Free energy of the Ising antiferromagnet on the square-kagome lattice with two types of bond

The infinite square-kagome lattice has sites A to F in each cell (x,y). With a bare letter meaning cell 0, the bonds of type 1 are the translates of A–C, A–D, A–F(0,−1), B–C(1,0), B–E, B–F(0,−1), C–D, C–E(−1,0), D–F and E–F; those of type 2 are the translates of A–B and D–E. Each site has a spin + or −, and δᵢⱼ is 1 for equal spins and 0 otherwise. The Boltzmann weight has a factor (3/5)^δᵢⱼ for each bond of type 1 and (5/6)^δᵢⱼ for each bond of type 2. Up to a shift of the energy's zero, that is H = −ΣJσᵢσⱼ with βJ₁ = −0.255 and βJ₂ = −0.091. Z sums these weights on a box of N sites with free boundaries. Bound p = lim (ln Z)/N, which is −βf per site.

Bounds are rounded outwards (lower ones down, upper ones up). Gaps and percentages come from the printed numbers.

The best product state found is uniform. By Gibbs–Bogoliubov, p is at least any state's entropy plus its mean log weight, here ln 2 + (5/6) ln(3/5) + (1/6) ln(5/6), so p ≥ 0.2370.

Order the sites by y, then x, then letter, and write the weight as a product of one factor W per site, which depends on that site and on a few earlier ones, its shield. Summing over the last site turns its W into a number R(shield), and so on backwards, so each site multiplies Z by between min R and max R. Moving a positive factor from some sites in one W to their translates in another leaves p unchanged, and can make R more even. Each site is numbered 0, and its shield 1, 2, … is the first k of its list, but always includes those before the semicolon, with which it interacts.
A: F(0,−1); B(−1,0), E(−1,0), F(1,−1), F(−1,0), F(2,−1), F(−2,0)
B: A, F(0,−1); F(1,−1), B(−1,0), E(−1,0), F(−1,0), F(2,−1)
C: A, E(−1,0), B(−1,0); B, F(1,−1), F(−1,0), F(2,−1)
D: C, A; B, F(1,−1), F(−1,0), F(2,−1), F(−2,0)
E: D, B; F(1,−1), F(−1,0), F(2,−1), F(−2,0), F(3,−1)
F: E, D; F(−1,0), F(1,−1), B, F(−2,0), F(2,−1)
Shield states are listed up to reversing all spins.

With nothing moved, only the sites that interact with site 0 matter.
A: W = (3/5)^δ₀₁, and R = 3/5 + 1 = 8/5 always.
B: W = (3/5)^δ₀₂ · (5/6)^δ₀₁, so R(++) = 1/2 + 1 = 3/2, R(+−) = 5/6 + 3/5 = 43/30.
C: W = (3/5)^(δ₀₁ + δ₀₂ + δ₀₃), so R(+++) = 27/125 + 1 = 152/125, R(++−) = R(+−+) = R(+−−) = 9/25 + 3/5 = 24/25.
D: W = (3/5)^(δ₀₁ + δ₀₂), so R(++) = 9/25 + 1 = 34/25, R(+−) = 2×3/5 = 6/5.
E: W = (3/5)^δ₀₂ · (5/6)^δ₀₁, so R(++) = 1/2 + 1 = 3/2, R(+−) = 5/6 + 3/5 = 43/30.
F: W = (3/5)^(δ₀₁ + δ₀₂), so R(++) = 9/25 + 1 = 34/25, R(+−) = 2×3/5 = 6/5.
Hence 8/5 × 43/30 × 24/25 × 6/5 × 43/30 × 6/5 ≤ e^(6p) ≤ 8/5 × 3/2 × 152/125 × 34/25 × 3/2 × 34/25, and 0.252 ≤ p ≤ 0.349.

At k = 1, move factors from 1,2 of B to 0,1 of A; 2,3 of C to 0,2 of E; 1,2 of D to 0,1 of C and 1,2 of F to 0,1 of E.
A: W = (3/5)^δ₀₁ · (21/20)^δ₀₁, and R = 63/100 + 1 = 163/100 always.
B: W = (3/5)^δ₀₂ · (5/6)^δ₀₁ · (20/21)^δ₁₂, so R(++) = 10/21 + 20/21 = 10/7, R(+−) = 5/6 + 3/5 = 43/30.
C: W = (3/5)^(δ₀₁ + δ₀₂ + δ₀₃) · (13/16)^δ₂₃ · (17/15)^δ₀₁, so R(+++) = 0.1989 + 0.8125 ≈ 1.011, R(++−) = R(+−+) = 0.408 + 0.600 = 1.008, R(+−−) = 0.5525 + 0.2925 = 0.8450.
D: W = (3/5)^(δ₀₁ + δ₀₂) · (15/17)^δ₁₂, and R = 27/85 + 15/17 = 6/5 always.
E: W = (3/5)^δ₀₂ · (5/6)^δ₀₁ · (16/13)^δ₀₂ · (17/15)^δ₀₁, so R(++) = 0.697 + 1 = 1.697, R(+−) = 0.9444 + 0.7385 ≈ 1.683.
F: W = (3/5)^(δ₀₁ + δ₀₂) · (15/17)^δ₁₂, and R = 27/85 + 15/17 = 6/5 always.
Hence, rounding outwards, 163/100 × 10/7 × 0.8450 × 6/5 × 1.682 × 6/5 ≤ e^(6p) ≤ 163/100 × 43/30 × 1.012 × 6/5 × 1.698 × 6/5, and 0.260 ≤ p ≤ 0.293.

At k = 2, move factors from 1,2 of B to 0,1 of A; 1,3 of C to 0,2 of A; 2,3 of C to 0,2 of E; 1,2 of D to 0,1 of C and 1,2 of F to 0,1 of E.
A: W = (3/5)^δ₀₁ · (21/20)^δ₀₁ · (12/11)^δ₀₂, so R(++) = 0.687 + 1 = 1.687, R(+−) = 0.630 + 1.091 = 1.721.
B: W = (3/5)^δ₀₂ · (5/6)^δ₀₁ · (20/21)^δ₁₂, so R(++) = 10/21 + 20/21 = 10/7, R(+−) = 5/6 + 3/5 = 43/30.
C: W = (3/5)^(δ₀₁ + δ₀₂ + δ₀₃) · (11/12)^δ₁₃ · (8/9)^δ₂₃ · (17/15)^δ₀₁, so R(+++) = 0.199 + 0.815 = 1.014, R(++−) = 0.408 + 0.600 = 1.008, R(+−+) = 0.3740 + 0.5500 = 0.9240, R(+−−) = 0.6044 + 0.3200 = 0.9244.
D: W = (3/5)^(δ₀₁ + δ₀₂) · (15/17)^δ₁₂, and R = 27/85 + 15/17 = 6/5 always.
E: W = (3/5)^δ₀₂ · (5/6)^δ₀₁ · (9/8)^δ₀₂ · (17/15)^δ₀₁, so R(++) = 51/80 + 1 = 131/80, R(+−) = 17/18 + 27/40 = 583/360.
F: W = (3/5)^(δ₀₁ + δ₀₂) · (15/17)^δ₁₂, and R = 27/85 + 15/17 = 6/5 always.
Hence, rounding outwards, 1.687 × 10/7 × 0.9240 × 6/5 × 583/360 × 6/5 ≤ e^(6p) ≤ 1.721 × 43/30 × 1.015 × 6/5 × 131/80 × 6/5, and 0.274 ≤ p ≤ 0.296.

Next, arbitrary moved factors are optimized for each side separately, the lower one by a local search. The upper bound is then the Markov entropy decomposition, which replaces the entropy per site by that of a site given its shield. Gaps are relative to Δ = p − 0.2371, the gain over uniformly random states, which is 0.0480 at the midpoint of the best bounds.
k | shield states | p ≥ | p ≤ | gap/Δ | time
1 | 13 | 0.277 | 0.292 | 31% | 0.06 s
2 | 14 | 0.277 | 0.292 | 31% | 0.06 s
3 | 24 | 0.28472 | 0.28544 | 1.5% | 0.07 s
4 | 48 | 0.28496 | 0.28522 | 0.54% | 0.07 s
5 | 96 | 0.285071 | 0.285116 | 0.094% | 0.09 s
6 | 192 | 0.285088 | 0.285100 | 0.025% | 0.1 s
7 | 384 | 0.28509413 | 0.28509432 | 0.00040% | 0.2 s

The Bethe approximation, 0.2922, lies 15% of Δ above the best upper bound. At k = 7, the upper bound is 0.349 with nothing moved, no better with one-site factors, 0.28509776 with pairs, no better with triples and 0.28509432 with four-site factors, as with all factors.

The local distribution that attains the k = 7 upper bound has, uncertified, ⟨δᵢⱼ⟩ = 0.397 on type 1 and ⟨δᵢⱼ⟩ = 0.485 on type 2, against 0.500 and 0.500 in the product state. With the weight (5/6)^(δᵢⱼ) changed to w^(δᵢⱼ), the bounds on p are these.
w | product state ≥ | k = 7 ≥ | k = 7 ≤
3/5 | 0.182 | 0.23658032 | 0.23658118
3/4 | 0.219 | 0.26853185 | 0.26853224
4/5 | 0.230 | 0.27856367 | 0.27856394
5/6 | 0.237 | 0.28509413 | 0.28509432
7/8 | 0.245 | 0.29308789 | 0.29308801
10/11 | 0.251 | 0.29949362 | 0.29949368
11/10 | 0.283 | 0.33331941 | 0.33331978